NH₃⁹⁺ as a square: a two-sided bound from Temple's inequality, with the next level bounded by Sturmians

An electron moves around these fixed nuclei, with positions (x, y, z) in bohr:
  1: charge 7 at (0.001, 0.001, 0)
  2: charge 1 at (−0.139, 0.001, 0)
  3: charge 1 at (−0.139, −0.139, 0)
  4: charge 1 at (0.001, −0.139, 0)
E is the ground-state energy. In atomic units, without the constant repulsion between the nuclei, H = −∇²/2 + V, where V is the sum over the nuclei of −(charge)/(distance from the nucleus). Write Δ for ∇².
A variational calculation with many Gaussians gives E ≈ −40.218 (computed). It guides the search, but the proof does not rely on it. The task is to bound E from both sides, without a basis set. Proved bounds are rounded outwards at each step, and the window comes from the printed bounds.

Let E₁ be the next level among states that are even in z, as the lowest one is. On these states (H − E)(H − E₁) ≥ 0, as no level lies between. For a trial state with mean ⟨H⟩ < E₁ and variance σ² = ⟨H²⟩ − ⟨H⟩², that gives
  ⟨H⟩ − σ²/(E₁ − ⟨H⟩) ≤ E ≤ ⟨H⟩ (Temple's inequality).
E₁ may be replaced by a proved lower bound that is still above ⟨H⟩, but not by a variational estimate, which is too high. So first bound E₁ from below.

Let T = (k² − ∇²)/2. By the Birman–Schwinger principle, H has as many levels below −k²/2 as −kT⁻¹V has eigenvalues above k. For one nucleus of charge Z, that operator's eigenvalues are Z/n, and its eigenfunctions are the Sturmians of shell n, which are hydrogen-like orbitals that all have the exponent k. Keep the shells n ≤ N on each nucleus, and raise its other eigenvalues to Z/(N + 1). In the inner product ⟨f|T|g⟩, that gives
  −kT⁻¹V ≤ C + F,
where the number C is the sum of Z/(N + 1) over the nuclei, and F is the sum of Z(1/n − 1/(N + 1)) times the projection on each shell that is kept. F has finite rank, so its eigenvalues are those of a small matrix of the Sturmians' overlaps. These are polynomials times exponentials, such as (1 + kR) exp(−kR) for two 1s Sturmians a distance R apart. If C plus F's second largest eigenvalue on these states is at most k, then E₁ ≥ −k²/2. Each step tries one more shell on each group of nuclei, up to N = 3, and keeps the best if it gains enough. Here are the smallest such k, rounded up, as shells are added, where N is listed for the groups of nuclei {1}, {2, 4} and {3}:
  N | size of the matrix | C | k | F's two largest eigenvalues | −k²/2, rounded down
  1, 1, 1 | 4 | 5.000 | 5.31 | 4.521, 0.301 | −15
One more step, not shown, raises the bound by less than 5% of its distance from the computed E, so it is not kept. At k = 5.31, the condition was verified in interval arithmetic, which proves E₁ ≥ −15.

Terms that are alike share a coefficient, and are written as sums:
  Σ is over all the nuclei
  Σ_A is over nucleus 1
  Σ_C is over nucleus 3
  Σ_K is over the pairs (1, 2) and (1, 4), 0.14 apart
  Σ_L is over the pairs (2, 3) and (4, 3), 0.14 apart
  Σ_M is over the pair (1, 3), 0.20 apart
  Σ_U is over the triple (1, 2, 4)
Inside a sum, a, b and d are the electron's distances from the first, second and third nucleus. So |∇a| = 1 and Δa = 2/a, and c = ∇a·∇b is the cosine of the angle between the directions to the two nuclei. Also r² = x² + y² + z².

Now take ψ = P, with P a combination of Slater-like functions, so that Hψ = VP − ΔP/2. The variance is the mean square of Hψ/ψ − ⟨H⟩, the deviation of the local energy. The tables of regions show where that is large, but do not steer the search. Each round scans a fixed list of functions, with exponents and constants sized from the variational calculation, skipping any that are nearly combinations of those in use. Of the candidates that do not raise ⟨H⟩ too far, it keeps the one that gives the least σ². The others shown are sampled afterwards, favouring a low σ² or ⟨H⟩ but leaving out near-ties with the one kept. These rounds are only computed, and the last state is then treated rigorously.

Using the computed E, draw an exponent at random near 0.9√(−2E), and round it. Start with equal orbitals on all the nuclei, P = Σ(exp(−7.8a)).
Then ⟨H⟩ ≈ −35.4 and σ² ≈ 660. Temple's correction is about 660/20 ≈ 33.

Round 1. The variance comes from these regions:
  region | probability | share of σ² | mean deviation there
  within 0.05 of nucleus 1 | 1% | 26% | −90
  within 0.05 of nucleus 2 or 4 | 3% | 30% | 50
  within 0.05 of nucleus 3 | 2% | 19% | 70
  in between | 84% | 25% | −2
  over 0.3 from every nucleus | 10% | under 0.5% | 0.9
Some of the candidates have these Laplacians:
  f = Σ_K(exp(−7.8b)/(0.2 + a)), Δf = Σ_K((−15.6/(b(0.2 + a)) + 60.84/(0.2 + a) − 2/(a(0.2 + a)²) + 15.6c/(0.2 + a)² + 2/(0.2 + a)³) exp(−7.8b)).
  f = Σ_M(exp(−7.8a)/(0.5 + b)), Δf = Σ_M((−15.6/(a(0.5 + b)) + 60.84/(0.5 + b) − 2/(b(0.5 + b)²) + 15.6c/(0.5 + b)² + 2/(0.5 + b)³) exp(−7.8a)).
  f = Σ_K((a − b)² exp(−3.9a − 3.9b)), Δf = Σ_K((4(a − b)/a − 7.8(a − b)²/a − 4(a − b)/b − 7.8(a − b)²/b + 4(1 − c) + 30.42(1 + c)(a − b)²) exp(−3.9a − 3.9b)).
  f = Σ_M(b exp(−7.8a)), Δf = Σ_M((2/b − 15.6b/a + 60.84b − 15.6c) exp(−7.8a)).
With the coefficients that minimize σ² for each of the 90 candidates, the results include:
  function | its coefficient | ⟨H⟩ | σ²
  Σ_K(exp(−7.8b)/(0.2 + a)) | −0.10 | −34.93 | 638
  Σ_M(exp(−7.8a)/(0.5 + b)) | 11 | −40.05 | 35.2
  Σ_K((a − b)² exp(−3.9a − 3.9b)) | no gain (meaning under about 1%)
  Σ_M(b exp(−7.8a)) | 17 | −36.67 | 227
Keep Σ_M(exp(−7.8a)/(0.5 + b)). Rounded, P = Σ(exp(−7.8a)) + 10 Σ_M(exp(−7.8a)/(0.5 + b)).
Then ⟨H⟩ ≈ −40.0 and σ² ≈ 35. Temple's correction is about 35/25 ≈ 1.4.

Round 2. The variance comes from these regions:
  region | probability | share of σ² | mean deviation there
  within 0.05 of nucleus 1 | 4% | 14% | 6
  within 0.05 of nucleus 2 or 4 | 3% | 1% | −0.3
  within 0.05 of nucleus 3 | 1% | 56% | 36
  in between | 85% | 29% | −0.7
  over 0.3 from every nucleus | 7% | under 0.5% | 0.2
Some of the candidates have these Laplacians:
  f = Σ_M(exp(−3.9a − 3.9b)/(a + b)), Δf = Σ_M((−7.8/(a(a + b)) − 7.8/(b(a + b)) + 30.42(1 + c)/(a + b) − 2/(a(a + b)²) − 2/(b(a + b)²) + 15.6(1 + c)/(a + b)² + 4(1 + c)/(a + b)³) exp(−3.9a − 3.9b)).
  f = Σ_L(exp(−3.9a − 7.8b)), Δf = Σ_L((−7.8/a − 15.6/b + 15.21(5 + 4c)) exp(−3.9a − 7.8b)).
  f = Σ_L((a − b)² exp(−3.9a − 3.9b)), Δf = Σ_L((4(a − b)/a − 7.8(a − b)²/a − 4(a − b)/b − 7.8(a − b)²/b + 4(1 − c) + 30.42(1 + c)(a − b)²) exp(−3.9a − 3.9b)).
  f = Σ_K(exp(−3.9a − 7.8b)), Δf = Σ_K((−7.8/a − 15.6/b + 15.21(5 + 4c)) exp(−3.9a − 7.8b)).
  f = Σ_M(exp(−10a − 10b)), Δf = Σ_M((−20/a − 20/b + 200 + 200c) exp(−10a − 10b)).
  f = Σ_L(b exp(−7.8a)), Δf = Σ_L((2/b − 15.6b/a + 60.84b − 15.6c) exp(−7.8a)).
With the coefficients that minimize σ² for each of the 89 candidates, the results include:
  function | its coefficient | ⟨H⟩ | σ²
  Σ_M(exp(−3.9a − 3.9b)/(a + b)) | −0.56 | −40.18 | 7.07
  Σ_L(exp(−3.9a − 7.8b)) | −1.0 | −40.15 | 9.43
  Σ_L((a − b)² exp(−3.9a − 3.9b)) | −16 | −40.00 | 26.8
  Σ_K(exp(−3.9a − 7.8b)) | 1.3 | −40.05 | 32.1
  Σ_M(exp(−10a − 10b)) | −8.3 | −40.17 | 6.20
  Σ_L(b exp(−7.8a)) | 12 | −40.10 | 11.8
Keep Σ_M(exp(−10a − 10b)). Rounded, P = Σ(exp(−7.8a)) + 11 Σ_M(exp(−7.8a)/(0.5 + b)) − 8 Σ_M(exp(−10a − 10b)).
Then ⟨H⟩ ≈ −40.17 and σ² ≈ 6.2. Temple's correction is about 6.2/25 ≈ 0.25.

Round 3. The variance comes from these regions:
  region | probability | share of σ² | mean deviation there
  within 0.05 of nucleus 1 | 4% | 26% | 4
  within 0.05 of nucleus 2 or 4 | 2% | 5% | −1.5
  within 0.05 of nucleus 3 | 1% | 12% | 6
  in between | 86% | 56% | −0.2
  over 0.3 from every nucleus | 7% | 1% | 0.5
Some of the candidates have these Laplacians:
  f = Σ_M(exp(−3.9a − 3.9b)), Δf = Σ_M((−7.8/a − 7.8/b + 30.42(1 + c)) exp(−3.9a − 3.9b)).
  f = Σ_C(exp(−7.8a)/(0.2 + a)), Δf = Σ_C((−15.6/(a(0.2 + a)) + 60.84/(0.2 + a) − 2/(a(0.2 + a)²) + 15.6/(0.2 + a)² + 2/(0.2 + a)³) exp(−7.8a)).
  f = exp(−15√(0.1 + r²)), Δf = (225r²/(0.1 + r²) + 15r²/((0.1 + r²)√(0.1 + r²)) − 45/√(0.1 + r²)) exp(−15√(0.1 + r²)).
  f = Σ_A(exp(−15a)), Δf = Σ_A((225 − 30/a) exp(−15a)).
With the coefficients that minimize σ² for each of the 88 candidates, the results include:
  function | its coefficient | ⟨H⟩ | σ²
  Σ_M(exp(−3.9a − 3.9b)) | no gain
  Σ_U(exp(−2.6a − 2.6b − 2.6d)) | 5.8 | −40.184 | 2.23
  Σ_C(exp(−7.8a)/(0.2 + a)) | −0.074 | −40.172 | 5.09
  exp(−15√(0.1 + r²)) | 96 | −40.200 | 3.00
  Σ_A(exp(−15a)) | −1.1 | −40.190 | 3.30
Keep Σ_U(exp(−2.6a − 2.6b − 2.6d)). Rounded, P = Σ(exp(−7.8a)) + 22 Σ_M(exp(−7.8a)/(0.5 + b)) − 13 Σ_M(exp(−10a − 10b)) + 6 Σ_U(exp(−2.6a − 2.6b − 2.6d)).
Then ⟨H⟩ ≈ −40.184 and σ² ≈ 2.3. Temple's correction is about 2.3/25 ≈ 0.092.

Round 4. The variance comes from these regions:
  region | probability | share of σ² | mean deviation there
  within 0.05 of nucleus 1 | 4% | 6% | 0.6
  within 0.05 of nucleus 2 or 4 | 3% | 4% | −1.1
  within 0.05 of nucleus 3 | 1% | 8% | 0.7
  in between | 85% | 78% | −0.1
  over 0.3 from every nucleus | 7% | 4% | 0.8
Some of the candidates have these Laplacians:
  f = Σ_L(exp(−3.9a − 3.9b)), Δf = Σ_L((−7.8/a − 7.8/b + 30.42(1 + c)) exp(−3.9a − 3.9b)).
  f = Σ_M(exp(−7.8a − 3.9b)), Δf = Σ_M((−15.6/a − 7.8/b + 15.21(5 + 4c)) exp(−7.8a − 3.9b)).
  f = Σ_C(a exp(−7.8a)), Δf = Σ_C((2/a − 31.2 + 60.84a) exp(−7.8a)).
  f = Σ_C(a² exp(−20a)), Δf = Σ_C((6 − 120a + 400a²) exp(−20a)).
  f = Σ_K(b exp(−7.8a)), Δf = Σ_K((2/b − 15.6b/a + 60.84b − 15.6c) exp(−7.8a)).
With the coefficients that minimize σ² for each of the 87 candidates, the results include:
  function | its coefficient | ⟨H⟩ | σ²
  Σ_L(exp(−3.9a − 3.9b)) | −0.76 | −40.198 | 1.73
  Σ_M(exp(−7.8a − 3.9b)) | −13 | −40.191 | 1.36
  Σ_C(a exp(−7.8a)) | −5.9 | −40.200 | 1.76
  Σ_C(a² exp(−20a)) | −160 | −40.198 | 1.69
  Σ_K(b exp(−7.8a)) | 0.83 | −40.185 | 2.17
Keep Σ_M(exp(−7.8a − 3.9b)). Rounded, P = Σ(exp(−7.8a)) + 29 Σ_M(exp(−7.8a)/(0.5 + b)) − 7 Σ_M(exp(−10a − 10b)) + 8.3 Σ_U(exp(−2.6a − 2.6b − 2.6d)) − 13 Σ_M(exp(−7.8a − 3.9b)).
Then ⟨H⟩ ≈ −40.192 and σ² ≈ 1.4. Temple's correction is about 1.4/25 ≈ 0.056.
One more round finds a smaller σ², but it is below the search's preset floor on σ², so that state is not kept, and the search stops.

For the last state kept, integration with interval arithmetic on boxes, with separate bounds at the nuclei and far away, gives −40.1975 ≤ ⟨H⟩ ≤ −40.1873 and σ² ≤ 1.41. Temple's correction is at most 1.41/25.1 ≤ 0.0562, which proves −40.2537 ≤ E ≤ −40.1873, a window of 0.066.